Two-electron density-matrix bounds for the beryllium hydride dimer (Be₂H₄) with Be1–H3 and Be2–H4 at 2.3 Å, (8e, 12o)

The model geometry is planar D2h, with these bond lengths in Å: Be1–H1, Be1–H2, Be2–H1, Be2–H2 1.50; Be1–H3, Be2–H4 1.34. Angle: Be2–H1–Be1 86°. From there Be1–H3 and Be2–H4 are set to 2.3 Å, the pieces moving rigidly. H is the Coulomb Hamiltonian of 8 electrons in the 12 natural orbitals of a ¹Ag CASSCF/cc-pVDZ solution, with 2 inner orbitals (1 ag, 1 b₁u) kept full. This finite model is defined by its integrals in double precision, and its lower bounds say nothing about the continuum.

Orbitals (D2h labels; main atomic weights; outer means beyond the valence shells):
1 (ag): σ(Be–H); H1/H2 1s 57%, Be 2s 32%
2 (b₂u): σ(Be–H); H1/H2 1s 86%, Be 2p 12%
3 (b₁u): σ(Be1–H3, Be2–H4); H3/H4 1s 59%, Be 2s 34%
4 (ag): σ(Be1–H3, Be2–H4); H3/H4 1s 67%, Be 2s 17%
5 (b₁u): σ*(Be1–H3, Be2–H4); Be 2s 50%, H3/H4 1s 41%
6 (ag): σ*(Be1–H3, Be2–H4); Be 2p 34%, H3/H4 1s 33%, Be 2s 29%
7 (ag): σ*(Be–H); Be 2p 39%, H1/H2 1s 37%
8 (b₃g): nonbonding; Be 2p 75%, non-valence 25%
9 (b₁u): nonbonding; Be 2p 69%, Be 2s 12%, non-valence 19%
10 (b₂u): σ*(Be–H); Be 2p 79%, H1/H2 1s 13%
11 (b₂g), 12 (b₃u): partly outer

The determinant Φ with occupations |222200000000⟩ lies at −31.3779 hartree. E is H's lowest singlet eigenvalue, in millihartree (mEh) from there, and −E will be called the correlation energy. How closely does each positivity condition bound E, and what does it forbid?

Energy bounds are rounded outwards (lower ones down, upper ones up). The gaps and percentages that follow come from the printed numbers, and are rounded down where marked ≥.

⟨H⟩ is linear in the one- and two-electron density matrices (the moments), so its minimum under conditions that every state obeys is a lower bound, here certified in interval arithmetic. The minimizing moments are called the optimum. With annihilators a, occupations n = a†a and their total N, ⟨B†B⟩ ≥ 0 for any linear combination B of monomials aa (D), a†a† (Q) or a†a (G). For aaa (T1) or a†aa (T2), the three-electron terms cancel in ⟨B†B + BB†⟩ ≥ 0. The moments are spin-invariant, and obey the sum rules ⟨X(N − 8)⟩ = ⟨XS_z⟩ = 0 for X = 1 or a†a. So the 8 electrons form 10 singlet and 18 triplet pairs, and the 16 holes 36 and 84. The 948 distinct moments fill blocks of these sizes.
operators | Ag | B₁g | B₂g | B₃g | Au | B₁u | B₂u | B₃u
D, Q, spin 0 | 22 | 3 | 7 | 10 | 3 | 15 | 11 | 7
D, Q, spin 1 | 10 | 3 | 7 | 10 | 3 | 15 | 11 | 7
G, spin 0 | 32 | 6 | 14 | 20 | 6 | 30 | 22 | 14
G, spin 1 | 32 | 6 | 14 | 20 | 6 | 30 | 22 | 14
T1, spin 1/2 | 102 | 42 | 59 | 83 | 42 | 101 | 84 | 59
T1, spin 3/2 | 29 | 21 | 24 | 36 | 21 | 34 | 31 | 24
T2, spin 1/2 | 310 | 126 | 178 | 250 | 126 | 306 | 254 | 178
T2, spin 3/2 | 131 | 63 | 83 | 119 | 63 | 135 | 115 | 83

H couples Φ by V = 135 mEh to a function with occupations |221111000000⟩ that lies Δ = 937 above it, so those two alone reach about Δ/2 − √(V² + Δ²/4) = −19. Full CI (9,357 ¹Ag functions) gives a state Ψ with the leading weights |222200000000⟩ 0.841, |221111000000⟩ 0.060, |222020000000⟩ 0.019, |220220000000⟩ 0.017, |222002000000⟩ 0.013, |220202000000⟩ 0.012 and occupations 1.976, 1.964, 1.867, 1.858, 0.148, 0.124, 0.019, 0.018, 0.012, 0.010, 0.002, 0.002. Ψ proves E ≤ −123.802 and is numerically exact, so a lower bound's gap to that is its own slack. Among cheaper upper bounds, CISD (108 functions) gives −111.6, CISDT (610 functions) gives −112.4 and CISDTQ (2,302 functions) gives −123.35.

In the ladder, Pauli caps each spin orbital at one electron. An eigenvalue is the least value of a condition's mean square over B with coefficients of norm 1, and the last column has those below −10⁻⁵ of the next two conditions, at each optimum.
conditions | E ≥ | gap | gap over −E | seconds | eigenvalues
D | −2337 | 2213.198 | 1788% | 1.0 | Q −2.9, G −12
D+Pauli | −1922 | 1798.198 | 1452% | 1.0 | Q −1.0, G −4.6
DQ | −747 | 623.198 | 503% | 1.1 | G −2.4, T1 −0.50
DG | −134.82 | 11.018 | 8.9% | 1.5 | Q −0.031, T1 −0.033
DQG | −132.98 | 9.178 | 7.4% | 1.9 | T1 −0.0074, T2 −0.013
DQG+T1 | −129.42 | 5.618 | 4.5% | 5.1 | T2 −0.0060
DQG+T2 | −124.018 | 0.216 | 0.17% | 36 | T1 −0.00003
DQG+T1+T2 | −124.016 | 0.214 | 0.17% | 40 | –

D alone lets orbital 2 [σ(Be–H)] hold 3.85 electrons, and Pauli closes 19% of the D gap.

The D+Pauli optimum violates Q, for example on orbitals 1, 2 [σ(Be–H)]. For B = a†₁↑a†₂↓, B†B = (1−n₁↑)(1−n₂↓) = 1 − n₁↑ − n₂↓ + n₁↑n₂↓ has the mean 0.006 in Ψ, but −0.767 in that optimum. In all, Q closes 65% of the D+Pauli gap. Imposing this inequality alone gives E ≥ −1758, or 14% of the gain from Q. All of Q on these 2 orbitals gives E ≥ −1465, or 39% of that gain.

The DQ optimum violates G, for example on orbitals 2 [σ(Be–H)], 3, 4 [σ(Be1–H3, Be2–H4)] and 8 [nonbonding]. Take B₁ = a†₃↑a₂↓ and B₂ = a†₄↑a₈↓.
rounded mean of | Ψ | DQ
B₁†B₁ = n₂↓(1−n₃↑) = n₂↓ − n₂↓n₃↑ | 0.065 | 0.271
B₂†B₂ = (1−n₄↑)n₈↓ = n₈↓ − n₄↑n₈↓ | 0.001 | −0.039
B₁†B₂ = a†₂↓a₃↑a†₄↑a₈↓ = a†₂↓a†₄↑a₈↓a₃↑ | −0.001 | 0.338
The last column's −0.039 for B₂ is already impossible, and the cross term makes it worse. For B = B₁ − B₂, ⟨B†B⟩ = 0.271 − 0.039 − 2×0.338 = −0.444, against 0.068 in Ψ. In all, G closes 99% of the DQ gap. Imposing this 2×2 block alone gives E ≥ −738, or 1.5% of the gain from G. All of G on these 4 orbitals gives E ≥ −692, or 9.0% of that gain.

The DG optimum violates Q, for example on orbitals 3, 4 [σ(Be1–H3, Be2–H4)] and 5, 6 [σ*(Be1–H3, Be2–H4)]. Take B₁ = a†₆↑a†₆↓, B₂ = a†₅↑a†₅↓, B₃ = a†₄↑a†₄↓ and B₄ = a†₃↑a†₃↓.
rounded mean of | Ψ | DG
B₁†B₁ = (1−n₆↑)(1−n₆↓) = 1 − n₆↑ − n₆↓ + n₆↑n₆↓ | 0.906 | 0.906
B₂†B₂ = (1−n₅↑)(1−n₅↓) = 1 − n₅↑ − n₅↓ + n₅↑n₅↓ | 0.894 | 0.889
B₃†B₃ = (1−n₄↑)(1−n₄↓) = 1 − n₄↑ − n₄↓ + n₄↑n₄↓ | 0.039 | 0.036
B₄†B₄ = (1−n₃↑)(1−n₃↓) = 1 − n₃↑ − n₃↓ + n₃↑n₃↓ | 0.034 | 0.028
B₁†B₂ = a₆↓a₆↑a†₅↑a†₅↓ = a†₅↑a†₅↓a₆↓a₆↑ | 0.031 | 0.033
B₁†B₃ = a₆↓a₆↑a†₄↑a†₄↓ = a†₄↑a†₄↓a₆↓a₆↑ | −0.118 | −0.115
B₁†B₄ = a₆↓a₆↑a†₃↑a†₃↓ = a†₃↑a†₃↓a₆↓a₆↑ | −0.111 | −0.110
B₂†B₃ = a₅↓a₅↑a†₄↑a†₄↓ = a†₄↑a†₄↓a₅↓a₅↑ | −0.138 | −0.150
B₂†B₄ = a₅↓a₅↑a†₃↑a†₃↓ = a†₃↑a†₃↓a₅↓a₅↑ | −0.130 | −0.125
B₃†B₄ = a₄↓a₄↑a†₃↑a†₃↓ = a†₃↑a†₃↓a₄↓a₄↑ | 0.032 | 0.018
For B = B₁ + B₂ + 3B₃ + 3B₄, the last column gives ⟨B†B⟩ = 0.906 + 0.889 + 9×0.036 + 9×0.028 + 2×0.033 − 6×0.115 − 6×0.110 − 6×0.150 − 6×0.125 + 18×0.018 = −0.239, against 0.113 in Ψ. In all, Q closes 17% of the DG gap. Imposing this 4×4 block alone gains next to nothing. All of Q on these 4 orbitals gains next to nothing.

The DQG optimum violates T1, for example on orbitals 3, 4 [σ(Be1–H3, Be2–H4)], 6 [σ*(Be1–H3, Be2–H4)] and 7 [σ*(Be–H)]. Take B₁ = a₇↓a₄↑a₃↑ and B₂ = a₆↓a₄↑a₃↑ (braces are anticommutators).
rounded mean of | Ψ | DQG
{B₁†, B₁} = n₃↑n₄↑n₇↓ + (1−n₃↑)(1−n₄↑)(1−n₇↓) = 1 − n₃↑ − n₄↑ − n₇↓ + n₃↑n₄↑ + n₃↑n₇↓ + n₄↑n₇↓ | 0.0124 | 0.0078
{B₂†, B₂} = n₃↑n₄↑n₆↓ + (1−n₃↑)(1−n₄↑)(1−n₆↓) | 0.0009 | −0.0002
{B₁†, B₂} = [n₃↑n₄↑ − (1−n₃↑)(1−n₄↑)]a†₇↓a₆↓ = −(1 − n₃↑ − n₄↑)a†₇↓a₆↓ | 0.0012 | 0.0026
The last column's −0.0002 for B₂ is already impossible, and the cross term makes it worse. For B = B₁ − 2B₂, ⟨B†B + BB†⟩ = 0.0078 − 4×0.0002 − 4×0.0026 = −0.0034, against 0.0112 in Ψ. In all, T1 closes 39% of the DQG gap. Imposing this 2×2 block alone gains next to nothing. All of T1 on these 4 orbitals gains next to nothing.

The DQG optimum violates T2, for example on orbitals 1, 2 [σ(Be–H)] and 6 [σ*(Be1–H3, Be2–H4)]. Take B₁ = a†₁↓a₆↓a₂↑ and B₂ = a†₂↓a₆↓a₁↑.
rounded mean of | Ψ | DQG
{B₁†, B₁} = (1−n₁↓)n₂↑n₆↓ + n₁↓(1−n₂↑)(1−n₆↓) = n₁↓ − n₁↓n₂↑ − n₁↓n₆↓ + n₂↑n₆↓ | 0.0111 | 0.0126
{B₂†, B₂} = n₁↑(1−n₂↓)n₆↓ + (1−n₁↑)n₂↓(1−n₆↓) | 0.0063 | 0.0003
{B₁†, B₂} = −[n₆↓ + (1−n₆↓)]a†₂↑a†₂↓a₁↓a₁↑ = −a†₂↑a†₂↓a₁↓a₁↑ | −0.0069 | −0.0054
In the last column the cross term's size exceeds the Cauchy–Schwarz limit √(0.0126×0.0003) = 0.0019. For B = B₁ + 2B₂, ⟨B†B + BB†⟩ = 0.0126 + 4×0.0003 − 4×0.0054 = −0.0078, against 0.0087 in Ψ. In all, T2 closes 98% of the DQG gap. Imposing this 2×2 block alone gains next to nothing. All of T2 on these 3 orbitals gives E ≥ −132.94, or 0.4% of the gain from T2.

The DQG+T1 optimum violates T2, for example on orbitals 10 [σ*(Be–H)] and 11, 12 [partly outer]. For B = a†₁₂↓a₁₁↑a₁₀↓, {B†, B} = n₁₀↓n₁₁↑(1−n₁₂↓) + (1−n₁₀↓)(1−n₁₁↑)n₁₂↓ = n₁₂↓ + n₁₀↓n₁₁↑ − n₁₀↓n₁₂↓ − n₁₁↑n₁₂↓ has the mean 0.0005 in Ψ, but −0.0005 in that optimum. In all, T2 closes 96% of the DQG+T1 gap. Imposing this inequality alone gains next to nothing. All of T2 on these 3 orbitals gains next to nothing.

The optima's moments, here and above, are uncertified. In this selection, n with no arrow counts both spins, and S is an orbital's spin.
rounded mean of | Ψ | DQG+T1+T2 | DQG+T1 | DQG | DQ
n₁ | 1.976 | 1.976 | 1.972 | 1.971 | 1.472
n₂ | 1.964 | 1.964 | 1.961 | 1.960 | 1.386
n₃ | 1.867 | 1.866 | 1.863 | 1.863 | 1.000
n₄ | 1.858 | 1.857 | 1.852 | 1.848 | 1.004
n₅ | 0.148 | 0.149 | 0.155 | 0.157 | 0.983
n₆ | 0.124 | 0.124 | 0.127 | 0.125 | 1.003
n₇ | 0.019 | 0.019 | 0.020 | 0.022 | 0.150
n₈ | 0.018 | 0.018 | 0.020 | 0.023 | 0.515
n₉ | 0.012 | 0.012 | 0.013 | 0.014 | 0.438
n₁₀ | 0.010 | 0.010 | 0.012 | 0.013 | 0.048
n₁₁ | 0.002 | 0.002 | 0.003 | 0.003 | 0.001
n₁₂ | 0.002 | 0.002 | 0.003 | 0.002 | 0.001
a†₅↑a†₅↓a₄↓a₄↑ | −0.138 | −0.139 | −0.145 | −0.152 | −0.209
a†₅↑a†₅↓a₃↓a₃↑ | −0.130 | −0.130 | −0.129 | −0.127 | 0.190
a†₆↑a†₆↓a₄↓a₄↑ | −0.118 | −0.118 | −0.118 | −0.118 | 0.202
S₃·S₄ | −0.047 | −0.047 | −0.048 | −0.047 | 0.075
S₅·S₆ | −0.046 | −0.046 | −0.047 | −0.047 | 0.200

So −124.016 ≤ E ≤ −123.802. CISD provably holds at least 111.6/132.98 ≥ 83.9% of the correlation energy by DQG, and 111.6/124.016 ≥ 89.9% by DQG+T1+T2.